Three charges, antisymmetric: bounding the mean distance between particles 1 and 2 from both sides by a moment bootstrap

Particles 1, 2 and 3 move with masses 1, 1 and 0.5 and charges −1, −1 and 4, and their centre of mass is at rest. The distances of 1 and 2 from 3 are a and b, and from each other u. Throughout, ∇² stands for Σ∇ᵢ²/mᵢ and ∇f·∇g for Σ∇ᵢf·∇ᵢg/mᵢ, summed over the moving particles. E is the lowest level with orbital angular momentum 0 whose spatial wave function is antisymmetric in 1 and 2. In units with ħ = 1, in which the Coulomb energy of unit charges at unit distance is 1,
  H = −∇²/2 + V, with V = −4/a − 4/b + 1/u.
Take it as known from a trial state that E ≤ −3.157. The trial state's other means are not bounds, however. The task is to bound the mean distance between particles 1 and 2 in the exact state, without a basis set.

Use Hylleraas's coordinates s = a + b, t = a − b and u. Let p = ab, and let c = (a² + b² − u²)/(2ab) be the cosine of the angle at 3. So V = 1/u − 4s/p, and the configurations are |t| ≤ u ≤ s. The lowest state is unique and has no nodes beyond those that its symmetry forces, so it is χ times a function of s, t and u that is even in t, where χ = st. As ∇²χ = 0, ∇²(χf) = χΔf, where Δf = ∇²f + 2∇χ·∇f/χ. Then
  |∇s|² = 6 + 4c, |∇t|² = 6 − 4c, |∇u|² = 2, ∇s·∇t = 0, ∇s·∇u = s(1 − c)/u, ∇t·∇u = t(1 + c)/u, Δs = 12/s + 6s/p + 8c/s, Δt = 12/t − 6t/p − 8c/t, Δu = 8/u.
The quantity to bound is the mean of O = u. In the trial state, which comes from a large variational calculation, this mean is about 4.6 (computed).

Let ψ be the lowest state, ⟨X⟩ the mean of X with weight |ψ|², and g = ∇ ln(ψ/χ). For any function f, ⟨f(H − E)⟩ = 0, which after integrating by parts reads
  ⟨f|g|²/2 + f(V − E) − Δf/4⟩ = 0.
For any vector field Y, integrating by parts gives
  ⟨Y·g + div Y/2⟩ = 0,
where div includes the weight |χ|², so that div(h∇v) = ∇h·∇v + hΔv. Here Y and ∇f must stay bounded near the charges, have no jumps, and grow at most like a power, so that no boundary term is left. The bootstrap keeps a few of these identities, forgets that they come from a wave function, and allows any probability distribution of the configuration and of g that satisfies them. The bound is the most extreme mean of any allowed distribution. An identity that this distribution already satisfies can't improve it alone. One that it violates may not either, if other distributions tie with it. To prove a bound, add the identities with multipliers, so that f and Y become sums, and κ multiplies the virial theorem, ⟨|g|²/2 − V′/2⟩ = 0, where V′ is the derivative of V with respect to a dilation, which multiplies each term by its degree in length. Completing the square in g gives
  ⟨f(V − E) − κV′/2 − Δf/4 + div Y/2 − |Y|²/(2(f + κ))⟩ ≤ 0, provided that f ≥ 0 and f + κ ≥ 0.
As f ≥ 0, this stays true with E raised to −3.157. Call the function in these brackets U. Then if O + U ≥ C everywhere, ⟨O⟩ ≥ C, and if O − U ≤ C everywhere, ⟨O⟩ ≤ C. “Proved” means that this was verified rigorously for all configurations by Bernstein subdivision. Proved bounds are rounded outwards. Limits are for ε → 0⁺, and a vanishing probability can still add to a mean that is large there. The distributions are rounded, so they meet even the kept identities only to within about 3% of their terms.

Each round scans a list of 25 simple identities for single additions, taking each f with its matching Y. It also looks for groups, by adding all the identities up to some degree and, if they gain, dropping the least useful in turn. It sets aside additions that gain too little, are numerically doubtful, or would bring more than 8 new identities or 18 in all. Of the rest it keeps the one with the largest estimate of ln(old gap/new gap)/(n + 1), even if another has a better bound. Here n is the number of identities added, and the gap is to the trial state's mean of O. Any other additions shown are picked afterwards, and only if their bounds are worse and don't nearly tie. The tests on the distributions also come afterwards, and play no part in the choice.

First the lower bound. Start with (1) and (2):
  (1) f = 1: ⟨|g|²⟩/2 + ⟨1/u⟩ − 4⟨s/p⟩ − E = 0.
  (2) Y = ∇s: ⟨∇s·g⟩ + 2⟨(3 + 2c)/s⟩ + 3⟨s/p⟩ = 0.
With f = 0.03 and Y = 0.04∇s, ⟨O⟩ ≥ 0.1 is proved.
The allowed distribution with the smallest ⟨O⟩ is about this one (computed), which no wave function has:
  probability 1 at s = 1/ε + 0.17, t = 0.08, u = 0.17 (both far away, in the same direction from 3), with g = −1.33∇s
  probability 2.2ε at s = 5 + ε, t = 5, u = 5 (particle 2 at 3, in line on the same side of 3), with g = −1.33∇s

Round 1. Some of the candidate identities, tested on this distribution with E = −3.157:
  (3) Y = ∇u: ⟨∇u·g⟩ + 4⟨1/u⟩ = 0.
    Here the left side is 0 + 23.5 ≈ 23.5.
  (4) Y = u∇s: ⟨u∇s·g⟩ + ⟨s(1 − c)/u⟩/2 + 2⟨u(3 + 2c)/s⟩ + 3⟨su/p⟩ = 0.
    Here the left side is −2.3 + 0 + 0 + 66.0 ≈ 63.7.
  (5) Y = u∇u: ⟨u∇u·g⟩ + 5 = 0.
    Here the left side is 0 + 5.00 ≈ 5.00.
  (6) f = s: ⟨s|g|²⟩/2 − ⟨(3 + 2c)/s⟩ + ⟨s/u⟩ − 3⟨s/p⟩/2 − 4⟨s²/p⟩ − E⟨s⟩ = 0.
    Here the left side tends to +∞.
  (7) The virial theorem, from ⟨[H, G]⟩ = 0 for the generator G of dilations: ⟨|g|²⟩/2 + ⟨1/u⟩/2 − 2⟨s/p⟩ = 0.
    Here the left side is 8.84 + 2.94 − 8.80 ≈ 2.98.
  (8) Y = t∇t: ⟨t∇t·g⟩ + 9 − 3⟨t²/p⟩ − 6⟨c⟩ = 0.
    Here the left side is 0 + 9.0 − 66.0 − 6.0 ≈ −63.0.
Adding identities to those kept so far would give (computed):
  (3): ⟨O⟩ ≥ 0.9
  (4), (5), (6), (7) and (8): ⟨O⟩ ≥ 3.1
  (7): ⟨O⟩ ≥ 0.2
Keep (4), (5), (6), (7) and (8). Leaving one of them out would give, for example (computed):
  (4), (5), (6) and (7) alone: ⟨O⟩ ≥ 2.4
  (4), (5), (6) and (8) alone: ⟨O⟩ ≥ 2.7
With f = 0.9 + 0.2s, Y = (2 + 0.127u)∇s − 0.14t∇t + 0.35u∇u and κ = 1, ⟨O⟩ ≥ 3.08 is proved.
One more round was tried, but did not end in a better proved bound.

Now the upper bound. Start with (1) and (2).
No bound is found with these alone, so the search first adds (4), (6), (8) and (9):
  (9) f = u: ⟨u|g|²⟩/2 − 2⟨1/u⟩ + 1 − 4⟨su/p⟩ − E⟨u⟩ = 0.
With f = 3.9 + 0.3s + 1.86u and Y = (6 + 1.43u)∇s − 1.45t∇t, ⟨O⟩ ≤ 8.7 is proved.
The allowed distribution with the largest ⟨O⟩ is about this one (computed), which no wave function has:
  probability 0.654 at s = 10.76, t = 8.8, u = 9.15 (48° apart as seen from 3), with g = −0.79∇s + 0.528∇t
  probability 0.34 at s = 2.31, t = 1.06, u = 2.31 (in line on opposite sides of 3), with g = −1.05∇s + 0.17∇t
  probability 0.006 at s = 6, t = 2, u = 2 (in line on the same side of 3), with g = −0.941∇s + 0.308∇t
  probability 1.4ε at s = 1/ε + 0.84, t = 1/ε, u = 1/ε + 0.84 (particle 1 far away, in line on opposite sides of 3), with g = −0.662∇s + 0.671∇t
  probability 0.31ε at s = 1/ε + 0.5, t = 1/ε, u = 1/ε + 0.5 (particle 1 far away, in line on opposite sides of 3), with g = −0.662∇s + 0.671∇t

Round 1. Some of the candidate identities, tested on this distribution with E = −3.157:
  (5) as above.
    Here the left side is −0.65 + 5.00 ≈ 4.35.
  (10) Y = u²∇u: ⟨u²∇u·g⟩ + 6⟨u⟩ = 0.
    Here the left side tends to −∞.
  (11) Y = tu∇t: ⟨tu∇t·g⟩ + ⟨t²(1 + c)/u⟩/2 + 9⟨u⟩ − 3⟨t²u/p⟩ − 6⟨uc⟩ = 0.
    Here the left side tends to −∞.
  (12) f = t²: ⟨t²|g|²⟩/2 − 9 + ⟨t²/u⟩ + 3⟨t²/p⟩ + 6⟨c⟩ − 4⟨st²/p⟩ − E⟨t²⟩ = 0.
    Here the left side tends to −∞.
  (13) Y = t²∇s: ⟨t²∇s·g⟩ + 2⟨t²(3 + 2c)/s⟩ + 3⟨st²/p⟩ = 0.
    Here the left side tends to +∞.
  (14) f = su: ⟨su|g|²⟩/2 + ⟨s(c − 5)/u⟩/2 − ⟨u(3 + 2c)/s⟩ + ⟨s⟩ − 3⟨su/p⟩/2 − 4⟨s²u/p⟩ − E⟨su⟩ = 0.
    Here the left side tends to −∞.
  (15) Y = st∇t: ⟨st∇t·g⟩ + 9⟨s⟩ − 3⟨st²/p⟩ − 6⟨sc⟩ = 0.
    Here the left side tends to −∞.
  (16) Y = s∇u: ⟨s∇u·g⟩ + ⟨s(9 − c)/u⟩/2 = 0.
    Here the left side is −0.06 + 4.97 ≈ 4.91.
  (3) as above.
    Here the left side is −0.354 + 0.887 ≈ 0.533.
  (17) Y = su∇s: ⟨su∇s·g⟩ + ⟨s²(1 − c)/u⟩/2 + 9⟨u⟩ + 3⟨s²u/p⟩ + 6⟨uc⟩ = 0.
    Here the left side tends to +∞.
  (7) as above.
    Here the left side is 2.53 + 0.11 − 2.97 ≈ −0.33.
Adding identities to those kept so far would give (computed):
  (16): ⟨O⟩ ≤ 7.7
  (5): ⟨O⟩ ≤ 7.7
  (3): ⟨O⟩ ≤ 8.1
  (5), (10), (11), (12), (13), (14), (15) and (17): ⟨O⟩ ≤ 5.4
  (7): ⟨O⟩ ≤ 8.3
Keep (5), (10), (11), (12), (13), (14), (15) and (17). Leaving one of them out would give, for example (computed):
  (5), (10), (11), (12), (13), (14) and (15) alone: ⟨O⟩ ≤ 5.9
  (5), (10), (11), (12), (13), (14) and (17) alone: ⟨O⟩ ≤ 5.7
With f = 2.29 + 0.314s + 0.661u + 0.157su + 0.14t² and Y = (3.22 + 0.9u + 0.12su + 0.115t²)∇s + (−0.34t − 0.07st − 0.091tu)∇t + (0.135u² − 0.3u)∇u, ⟨O⟩ ≤ 5.43 is proved.

Round 2. Adding identities to those kept so far would give (computed):
  (3): ⟨O⟩ ≤ 5.33
  (16): ⟨O⟩ ≤ 5.12
  (7): ⟨O⟩ ≤ 5.33
Keep (16). With f = 0.46 + 0.2s + 0.133u + 0.3su + 0.1406t² and Y = (0.72 + 0.63u + 0.23su + 0.12t²)∇s + (0.18t − 0.136st − 0.102tu)∇t + (0.1s − 0.88u + 0.224u²)∇u, ⟨O⟩ ≤ 5.15 is proved.

Round 3. Some of the candidate identities:
  (18) Y = u²∇s: ⟨u²∇s·g⟩ + ⟨s(1 − c)⟩ + 2⟨u²(3 + 2c)/s⟩ + 3⟨su²/p⟩ = 0.
Adding identities to those kept so far would give (computed):
  (18): ⟨O⟩ ≤ 5.04
  (3): ⟨O⟩ ≤ 5.11
  (7): ⟨O⟩ ≤ 5.07
Keep (18). With f = 0.324 + 0.054s + 0.154u + 0.36su + 0.125t² and Y = (0.467 + 0.51u + 0.27su + 0.065t² + 0.05u²)∇s + (0.18t − 0.07st − 0.192tu)∇t + (0.17s − 1.04u + 0.244u²)∇u, ⟨O⟩ ≤ 5.06 is proved.
One more round was tried, but did not end in a better proved bound.

Together, 3.08 ≤ ⟨O⟩ ≤ 5.06.